Whole electrons as constraints: Sb₂⁻ as its bond stretches, (7e, 6o)

The bond length is set to r = 2.58, 5.2, 6.4 and 8.3 Å. At each point H is the Coulomb Hamiltonian of 7 electrons in the 6 active orbitals of a ²B₂g CASSCF/def2-SVP (core potential on Sb) solution, with 20 inner orbitals (5 ag, 1 b₁g, 2 b₂g, 2 b₃g, 1 au, 5 b₁u, 2 b₂u, 2 b₃u) kept full. This finite model is defined by its integrals in double precision, and its lower bounds say nothing about the continuum.

The active orbitals are rotated to diagonalize their Löwdin population on one side of the bond, A (Sb1), assigned to A if that exceeds ½, and made natural within each side. At 8.3 Å, A has orbitals 1, 2 and 3 of these (D2h labels; each is a mixture of the two symmetries shown):
1 (b₂g/b₃u): Sb1 5pπ
2 (ag/b₁u): Sb1 5pσ
3 (b₃g/b₂u): Sb1 5pπ
4 (b₂g/b₃u): Sb2 5pπ
5 (ag/b₁u): Sb2 5pσ
6 (b₃g/b₂u): Sb2 5pπ

E(r) is H's lowest doublet eigenvalue, in millihartree (mEh) from −478.605 hartree, and the stretching energy is E(8.3 Å) − E(2.58 Å). Do the density-matrix lower bounds share out fractions of an electron, and what does it buy to forbid that?

Energy bounds are rounded outwards (lower ones down, upper ones up). The gaps and percentages that follow come from the printed numbers, and are rounded up where marked ≤.

⟨H⟩ is linear in the one- and two-electron density matrices (the moments), so its minimum under conditions that every state obeys is a lower bound, here certified in interval arithmetic. The minimizing moments are called the optimum. With annihilators a, occupations n = a†a and their total N, ⟨B†B⟩ ≥ 0 for any linear combination B of monomials aa (D), a†a† (Q) or a†a (G). For aaa (T1) or a†aa (T2), the three-electron terms cancel in ⟨B†B + BB†⟩ ≥ 0. With S_z = S = 1/2, the sum rules are ⟨X(N↑ − 4)⟩ = ⟨X(N↓ − 3)⟩ = ⟨XS₊⟩ = 0 for X = 1 or a†a.

A count K, meaning a sum of occupations with integer coefficients, has integer eigenvalues, so ⟨(K − j)(K − j − 1)⟩ ≥ 0 for every whole j. This cut is linear in the moments. It says that if ⟨K⟩ has the fractional part f, then K's variance is at least f(1 − f), where G only asks for 0.

Full CI gives a numerically exact trial state Ψ, and a stretching energy of 94.248 mEh. Each lower bound below is followed by its gap to the trial energy, as a share of that. N_A counts the active electrons on A, and is listed by its mean and variance (rounded and uncertified). A ! marks a variance that no state could have.
r | E ≤ | N_A in Ψ | E ≥ by DQG | its N_A | E ≥ by DQG+T1+T2 | its N_A
2.58 Å | −0.279 | 3.500, 0.579 | −4.06 (4.0%) | 3.500, 0.528 | −0.687 (0.43%) | 3.500, 0.569
5.2 Å | 90.331 | 3.500, 0.252 | 50.6 (42%) | 3.500, 0.009 ! | 51.3 (41%) | 3.500, 0.008 !
6.4 Å | 93.452 | 3.500, 0.250 | 47.7 (49%) | 3.500, 0.001 ! | 48.0 (48%) | 3.500, 0.001 !
8.3 Å | 93.969 | 3.500, 0.250 | 43.6 (53%) | 3.500, 0.000 ! | 43.8 (53%) | 3.500, 0.000 !
So at 8.3 Å, DQG and DQG+T1+T2 share the charge between the sides as no state or mixture of states could.

At 8.3 Å, Ψ has the leading weights |211111⟩ 0.500, |111211⟩ 0.500 (digits are occupations), and the mean occupations 1.50, 1.00, 1.00, 1.50, 1.00, 1.00. The DQG optimum has 1.38, 1.06, 1.06, 1.38, 1.06, 1.06. Another doublet lies within 1 mEh of Ψ, so a difference in occupations need not be an error. A search over coefficients 0 and ±1 now adds, at first one at a time, cuts that are violated by over 0.001 (n with no arrow counts both spins). Each line describes the optimum under the cuts above it, only the first few are shown, and a sum marked ≈ was taken before rounding. From DQG, each line's cut is the best of up to six tried, except an opening one for N_A.

From DQG, where E ≥ 43.6:
K = N_A = n₁ + n₂ + n₃ has the mean 1.380 + 1.060 + 1.060 ≈ 3.500 and, from its terms' variances and covariances, the variance 0.236 + 0.056 + 0.056 + 2(−0.115 − 0.115 + 0.056) ≈ 0.000, below 0.500×0.500 = 0.250 (in Ψ, 3.500 and 0.250). Imposing ⟨(K − 3)(K − 4)⟩ ≥ 0 gives E ≥ 93.960, with 99.98% of the gap closed.
K = n₁↑ + n₂ + n₄↑ + n₅ − n₃ − n₆ has the mean 1.7622 and the variance 0.1797, below 0.7622×0.2378 = 0.1813 (in Ψ, 1.7799 and 0.1717). Imposing ⟨(K − 1)(K − 2)⟩ ≥ 0 gains next to nothing.

From DQG+T1+T2, where E ≥ 43.8:
K = N_A = n₁ + n₂ + n₃ has the mean 3.500 and the variance 0.000, below 0.500×0.500 = 0.250 (in Ψ, 3.500 and 0.250). Imposing ⟨(K − 3)(K − 4)⟩ ≥ 0 gives E ≥ 93.968, with 99.998% of the gap closed.

At 5.2 Å, the orbitals are 1 [Sb1 5pπ, b₂g/b₃u], 2 [Sb1 5pσ, ag/b₁u], 3 [Sb1 5pπ, b₃g/b₂u], 4 [Sb2 5pπ, b₂g/b₃u], 5 [Sb2 5pσ, ag/b₁u] and 6 [Sb2 5pπ, b₃g/b₂u], with the first 3 on A. Ψ has the leading weights |211111⟩ 0.478, |111211⟩ 0.478, |121201⟩ 0.020, |201121⟩ 0.020, and the mean occupations 1.50, 1.00, 1.00, 1.50, 1.00, 1.00. The DQG optimum has 1.34, 1.06, 1.10, 1.34, 1.06, 1.10. Another doublet lies within 1 mEh of Ψ, so a difference in occupations need not be an error.

From DQG, where E ≥ 50.6:
K = N_A = n₁ + n₂ + n₃ has the mean 1.341 + 1.055 + 1.104 ≈ 3.500 and, from its terms' variances and covariances, the variance 0.226 + 0.063 + 0.095 + 2(−0.090 − 0.132 + 0.035) ≈ 0.009, below 0.500×0.500 = 0.250 (in Ψ, 3.500 and 0.252). Imposing ⟨(K − 3)(K − 4)⟩ ≥ 0 gives E ≥ 86.96, with 92% of the gap closed.
K = n₁ + n₃ has the mean 2.432 and the variance 0.165, below 0.432×0.568 = 0.245 (in Ψ, 2.498 and 0.252). Imposing ⟨(K − 2)(K − 3)⟩ ≥ 0 gives E ≥ 87.08, with 92% of the gap closed so far.
K = n₄ + n₆ has the mean 2.458 and the variance 0.159, below 0.458×0.542 = 0.248 (in Ψ, 2.498 and 0.252). Imposing ⟨(K − 2)(K − 3)⟩ ≥ 0 gives E ≥ 87.22, with 92% of the gap closed so far.

From DQG+T1+T2, where E ≥ 51.3:
K = N_A = n₁ + n₂ + n₃ has the mean 3.500 and the variance 0.008, below 0.500×0.500 = 0.250 (in Ψ, 3.500 and 0.252). Imposing ⟨(K − 3)(K − 4)⟩ ≥ 0 gives E ≥ 88.28, with 95% of the gap closed.
K = n₄ + n₆ has the mean 2.479 and the variance 0.200, below 0.479×0.521 = 0.250 (in Ψ, 2.498 and 0.252). Imposing ⟨(K − 2)(K − 3)⟩ ≥ 0 gives E ≥ 88.359, with 95% of the gap closed so far.

The lower bounds after up to 42 such cuts each (at most 12 a round), with the share of each gap that the cut for N_A alone closes, and that all of them close (– if the search found none violated by over 0.001 at the start, or there was no gap):
r | DQG and cuts | N_A alone | all cuts | DQG+T1+T2 and cuts | N_A alone | all cuts
2.58 Å | −4.01 (4.0%) | – | 1.3% | −0.687 (0.43%) | – | –
5.2 Å | 87.32 (3.2%) | 92% (E ≥ 86.96) | 92% | 88.420 (2.0%) | 95% (E ≥ 88.28) | 95%
6.4 Å | 93.194 (0.27%) | 99.3% (E ≥ 93.142) | 99.4% | 93.318 (0.14%) | 99.7% (E ≥ 93.314) | 99.7%
8.3 Å | 93.960 (0.0095%) | 99.98% (E ≥ 93.960) | 99.98% | 93.968 (≤ 0.0011%) | 99.998% (E ≥ 93.968) | 99.998%

At 8.3 Å, DQG with cuts (0.8 s, the whole search included) is tighter than DQG+T1+T2 without (0.9 s). In this orbital space the stretching energy is at least 43.6 − (−0.279) = 43.879 mEh by DQG, and at least 93.968 − (−0.279) = 94.247 by DQG+T1+T2 and cuts.